Bounds on the charge dispersion of a superconducting island with Josephson energy −20 cos φ − 3 cos 2φ − 3 cos 4φ − 8 cos 6φ

A superconducting island has H = 4(n − g)² + V in units of its charging energy e²/2C, with V = −20 cos φ − 3 cos 2φ − 3 cos 4φ − 8 cos 6φ. The phase φ has period 2π, and n = −i d/dφ counts Cooper pairs, with no cut-off. The offset charge is g. Bound the charge dispersion, Δ, which is the ground energy at g = ½ minus that at g = 0.

Bounds, including derived ones, are rounded outwards (lower ones down, upper ones up). The relative width of Δ's interval comes from the printed numbers.

Gauging g away makes ψ periodic at g = 0 and antiperiodic at g = ½. Let E₀ be the lowest periodic level, and E₊ and E₋ the lowest even and odd antiperiodic ones, so that Δ = min(E₊, E₋) − E₀. In z = cos φ, V = −256z⁶ + 360z⁴ − 126z² − 20z + 8. Each of these states has the sign of a known function G, so μₜ = ∫zᵗ Gψ dφ are moments of a positive measure (Handy and Bessis). Write (H − E)Gh = GR, with primes for d/dz. Then ∫GRψ = 0 for h = zᵗ is their recursion, and their Hankel minors are nonnegative.
For E₀, with G = 1 and μ₀ = 1:
  R = (4z² − 4)h″ + 4zh′ + (−256z⁶ + 360z⁴ − 126z² − 20z + 8 − E)h
  −256μₜ₊₆ + 360μₜ₊₄ − 126μₜ₊₂ − 20μₜ₊₁ + [4(t² + 2) − E]μₜ − 4t(t − 1)μₜ₋₂ = 0
  μ₆ = (8 − E − 20μ₁ − 126μ₂ + 360μ₄)/256
  μ₇ = (12μ₁ − Eμ₁ − 20μ₂ − 126μ₃ + 360μ₅)/256
  μ₈ = (104 − 45E − 900μ₁ − 4902μ₂ − 32Eμ₂ − 640μ₃ + 12168μ₄)/8192
  μ₄μ₆ − μ₅² = (8μ₄ − Eμ₄ − 20μ₁μ₄ − 126μ₂μ₄ + 360μ₄² − 256μ₅²)/256 ≥ 0
For E₊, with G = cos(φ/2) and μ₀ = 1:
  R = (4z² − 4)h″ + (8z − 4)h′ + (−256z⁶ + 360z⁴ − 126z² − 20z + 9 − E)h
  −256μₜ₊₆ + 360μₜ₊₄ − 126μₜ₊₂ − 20μₜ₊₁ + [(4t² + 4t + 9) − E]μₜ − 4tμₜ₋₁ − 4t(t − 1)μₜ₋₂ = 0
  μ₆ = (9 − E − 20μ₁ − 126μ₂ + 360μ₄)/256
  μ₇ = (−4 + 17μ₁ − Eμ₁ − 20μ₂ − 126μ₃ + 360μ₅)/256
  μ₈ = (149 − 45E − 1156μ₁ − 4614μ₂ − 32Eμ₂ − 640μ₃ + 12168μ₄)/8192
  μ₄μ₆ − μ₅² = (9μ₄ − Eμ₄ − 20μ₁μ₄ − 126μ₂μ₄ + 360μ₄² − 256μ₅²)/256 ≥ 0
For E₋, with G = sin(φ/2) and μ₀ = 1:
  R = (4z² − 4)h″ + (8z + 4)h′ + (−256z⁶ + 360z⁴ − 126z² − 20z + 9 − E)h
  −256μₜ₊₆ + 360μₜ₊₄ − 126μₜ₊₂ − 20μₜ₊₁ + [(4t² + 4t + 9) − E]μₜ + 4tμₜ₋₁ − 4t(t − 1)μₜ₋₂ = 0
  μ₆ = (9 − E − 20μ₁ − 126μ₂ + 360μ₄)/256
  μ₇ = (4 + 17μ₁ − Eμ₁ − 20μ₂ − 126μ₃ + 360μ₅)/256
  μ₈ = (149 − 45E − 644μ₁ − 4614μ₂ − 32Eμ₂ − 640μ₃ + 12168μ₄)/8192
  μ₄μ₆ − μ₅² = (9μ₄ − Eμ₄ − 20μ₁μ₄ − 126μ₂μ₄ + 360μ₄² − 256μ₅²)/256 ≥ 0

An h with R > 0 contradicts this, and so excludes E. For G = 1 and E = −15.5,
  h = −z⁸ + z⁶ − 0.2z⁴ − 0.3z³ − 0.1z² − 0.36z − 0.01
  h′ = −8z⁷ + 6z⁵ − 0.8z³ − 0.9z² − 0.2z − 0.36
  h″ = −56z⁶ + 30z⁴ − 2.4z² − 1.8z − 0.2
  R = 256z¹⁴ − 616z¹² + 537.2z¹⁰ + 96.8z⁹ − 451.9z⁸ − 35.84z⁷ + 383.26z⁶ − 87.8z⁵ − 122.5z⁴ + 29.51z³ + 14.11z² − 2.5z + 0.565
R is positive for −1 < z < 1, with minimum 0.027 at z ≈ 0.959. Here h changes sign at z ≈ −0.0280. Kept only where h < 0, so that hR < 0, the test function is a trial state of energy below E, so E₀ < −15.5.
For G = cos(φ/2) and E = −19,
  h = z⁶ − z⁴ − 0.3z³ + z² − 0.2z + 0.324
  h′ = 6z⁵ − 4z³ − 0.9z² + 2z − 0.2
  h″ = 30z⁴ − 12z² − 1.8z + 2
  R = −256z¹² + 616z¹⁰ + 76.8z⁹ − 742z⁸ − 76.8z⁷ + 599.056z⁶ − 38.2z⁵ − 231.36z⁴ − 1.6z³ + 66.776z² − 14.48z + 1.872
R is positive for −1 < z < 1, with minimum 0.057 at z ≈ 0.756. As h > 0 too, the local energy E + R/h exceeds E, and E₊ > −19 (Barta).
The table has the best bounds found as more moments are used, each with an exactly checked h. Diagonalization guides the search for E.

moments up to | E₀ | E₊ | E₋ | Δ | seconds
z⁶ | [−34.1, 25.4] | [−33.1, 26.6] | [−33.1, 26.6] | ≤ 60.7 | 0.1
z⁸ | [−27.5, −4.9] | [−27.0, −5.0] | [−15.0, 9.0] | ≤ 22.5 | 0.1
z¹⁰ | [−23.8, −6.6] | [−22.0, −7.6] | [−10.4, 4.4] | ≤ 16.2 | 0.1
z¹² | [−18.8, −12.4] | [−18.2, −13.8] | [−5.1, 3.1] | ≤ 5 | 0.1
z¹⁶ | [−16.70, −16.23] | [−16.63, −16.29] | [−1.10, −0.85] | ≤ 0.41 | 0.2
z²⁰ | [−16.475, −16.460] | [−16.4717, −16.4621] | [−0.9576, −0.9541] | ≤ 0.0129 | 0.3
z²⁴ | [−16.46745, −16.46693] | [−16.46717, −16.46688] | [−0.95599, −0.95527] | ≤ 0.00057 | 0.5
z²⁸ | [−16.467199, −16.467187] | [−16.4670337, −16.4670271] | [−0.9556062, −0.9556019] | [0.0001533, 0.0001719] | 0.8
z³² | [−16.46719331, −16.46719317] | [−16.467030495, −16.467030417] | [−0.955603900, −0.955603858] | [0.000162675, 0.000162893] | 1

The last interval for Δ has a width of 0.0013 times its midpoint. At g = ½ the ground state is even about φ = 0 in this gauge, and the first excitation energy lies in [15.511426517, 15.511426637].

The same method gives Δ as the capacitance is scaled, with V and the unit of energy kept. The factors 2 and 3 were not tried, as diagonalization gives too small a Δ there.

factor | Δ
0.5 | [0.0130511, 0.0130541]
1 | [0.000162675, 0.000162893]